XY network of six spins with a mode that stretches one bond and shortens another

With Pauli matrices X, Y, Z, and no cut-off on the quanta, whose energy is the unit,
H = h + a†a + gV(a + a†), g = 0.6,
h = 0.5(X₁ + X₂ + X₃ + X₄ + X₅ + X₆) + 0.25(X₁X₂ + Y₁Y₂ + X₁X₃ + Y₁Y₃ + X₂X₃ + Y₂Y₃ + X₂X₆ + Y₂Y₆ + X₃X₄ + Y₃Y₄ + X₃X₅ + Y₃Y₅ + X₄X₅ + Y₄Y₅ + X₅X₆ + Y₅Y₆),
V = −X₁X₂ − Y₁Y₂ + X₁X₃ + Y₁Y₃.
Enclose the lowest energy E.

Bounds are rounded outwards (lower ones down, upper ones up). Gaps come from the printed numbers.

h has the lowest level −2.504. With |A|² = A†A, dropping |a + gV|² leaves h − 0.36V² ≥ −5.234, where
V² = 4 − 2(Z₁Z₂ + Z₁Z₃ + X₂X₃ + Y₂Y₃).
The bound ignores the commutators
C = [h, V] = −i(Y₁Z₂ + Z₁Y₂ − Y₁Z₃ − Z₁Y₃) − 0.5i(X₁Y₂Z₃ − X₁Z₂Y₃ − Y₁X₂Z₃ + Y₁Z₂X₃ − X₁Z₂Y₆ + Y₁Z₂X₆ + X₁Z₃Y₄ − Y₁Z₃X₄ + X₁Z₃Y₅ − Y₁Z₃X₅) + i(Z₁X₂Y₃ − Z₁Y₂X₃),
D = [V, C] = −4X₁ − 2(X₂ + X₃) − 2(X₁X₂ + Y₁Y₂ − Z₁Z₂ + X₁X₃ + Y₁Y₃ − Z₁Z₃ + X₂X₃ + Y₂Y₃) − 4Z₂Z₃ − X₂X₆ − Y₂Y₆ − X₃X₄ − Y₃Y₄ − X₃X₅ − Y₃Y₅ + 4X₁Y₂Y₃ − 2(Y₁X₂Y₃ + Y₁Y₂X₃ − Z₁X₂Z₃ − Z₁Z₂X₃) + Z₁X₂Z₃X₄ + Z₁Y₂Z₃Y₄ + Z₁X₂Z₃X₅ + Z₁Y₂Z₃Y₅ + Z₁Z₂X₃X₆ + Z₁Z₂Y₃Y₆,
C†C = 8.5 + 3(X₂ + X₃) + X₄ + X₅ + X₆ + 3(X₁X₂ + X₁X₃) + Y₁Y₂ + Y₁Y₃ − 0.5(Z₁Z₂ + Z₁Z₃ + Z₁Z₄ + Z₁Z₅ + Z₁Z₆ + X₂X₃ − X₂X₄ − Y₂Y₄ − X₂X₅ − Y₂Y₅ − X₃X₆ − Y₃Y₆ − X₄X₅ − Y₄Y₅) − 2.5Y₂Y₃ − 4Z₂Z₃ + 6X₁X₂X₃ + 4X₁Y₂Y₃ + 2X₁Z₂Z₃ + Y₁X₂Y₃ + Y₁Y₂X₃ − Z₁X₂Z₃ − Z₁Z₂X₃ + X₁X₂X₆ + Y₁X₂Y₆ + X₁X₃X₄ + Y₁X₃Y₄ + X₁X₃X₅ + Y₁X₃Y₅ − Z₂Z₃X₄ − Z₂Z₃X₅ − Z₂Z₃X₆ + X₁X₂X₃X₄ + X₁Y₂Y₃X₄ + Y₁X₂X₃Y₄ + Y₁Y₂Y₃Y₄ + X₁X₂X₃X₅ + X₁Y₂Y₃X₅ + Y₁X₂X₃Y₅ + Y₁Y₂Y₃Y₅ + X₁X₂X₃X₆ + X₁Y₂Y₃X₆ + Y₁X₂X₃Y₆ + Y₁Y₂Y₃Y₆ − 0.5(Z₁Z₂X₃X₄ + Z₁Z₂Y₃Y₄ + Z₁Z₂X₃X₅ + Z₁Z₂Y₃Y₅ + Z₁X₂Z₃X₆ + Z₁Y₂Z₃Y₆ + Z₂Z₃X₄X₆ + Z₂Z₃Y₄Y₆ + Z₂Z₃X₅X₆ + Z₂Z₃Y₅Y₆).

Eigenstates have ⟨[H, Va]⟩ = ⟨(C − V)a − gV²⟩ = 0. Adding cg times this and its adjoint turns the square into |a + g(1 − c)V − gcC|², and leaves h − g²[(1 + c²)V² − c(1 − c)D + c²C†C]. Its lowest level, a lower bound on E for any c, is at least −5.092 at c = 0.03, −5.017 at 0.05, −4.986 at 0.1, −5.182 at 0.15 and −5.414 at 0.2 (near the best of eleven values tried, 20 ms in all). For c = 0.1 the operator is
h − 0.3636V² + 0.0324D − 0.0036C†C.

The adiabatic bound works with the coordinate q = (a + a†)/2 instead. The zero-point energy of an oscillator of frequency κ gives a†a ≥ (1 − κ²)q² − (1 − κ)/2, and what is left can be minimized at each q. The lowest level of h + 1.2qV is concave in q, so it lies above its chords, and its slope is at most 3.48 in size. At q = −2, −1.75, …, 2 it is at least −8.797, −7.962, −7.129, −6.301, −5.479, −4.666, −3.867, −3.097, −2.504, −3.097, −3.853, −4.642, −5.449, −6.267, −7.092, −7.922, −8.755. With κ = 0.1 the worst piece is −2.131 + 3.332q + 0.99q² − 0.45, at q ≈ −1.683, so E ≥ −5.385. A finer and wider grid gives −5.384 at κ = 0.1, and a coherent state at q = −1.6875 gives E ≤ −4.905.

Ritz gives −3.491 with 1 quantum, −4.063 with 2, −4.646 with 4, −4.9023 with 8 and −4.9123019 with 16. From below, E ≥ x if every 64×64 pivot Fₙ = h + n − x − (n + 1)g²VFₙ₊₁⁻¹V is positive, where a completed square shows Fₙ ≥ n/2 for large n. With that and Ritz at 29 quanta, E is in [−4.9123021, −4.9123020] (0.2 s). Relative to the shift from h's level (≈ 2.41) the gaps are 13% (square), 3.1% (commutator) and 20% (adiabatic).

uncertified means | h | V² | D | C†C
lowest level at c = 0 | −2.41 | 7.86 | 14.82 | 20.95
at c = 0.1 | −1.90 | 7.75 | −7.41 | 8.81
Ritz state, with ⟨a†a⟩ ≈ 2.8 | −2.14 | 7.85 | 3.11 | 14.45

As g varies, with the lower bounds on the left:
g | square | commutator (c) | adiabatic (κ) | E | coherent state
0.15 | −2.661 | −2.633 (0.2) | −2.783 (0.65) | [−2.607, −2.606] | −2.534
0.3 | −3.152 | −3.042 (0.15) | −3.325 (0.35) | [−2.972, −2.971] | −2.914
0.45 | −4.006 | −3.779 (0.15) | −4.172 (0.15) | [−3.727, −3.726] | −3.711
0.6 | −5.234 | −4.986 (0.1) | −5.384 (0.1) | [−4.913, −4.912] | −4.905
0.9 | −8.799 | −8.494 (0.03) | −8.929 (0.05) | [−8.440, −8.439] | −8.436
1.2 | −13.823 | −13.466 (0.02) | −13.948 (0) | [−13.449, −13.448] | −13.447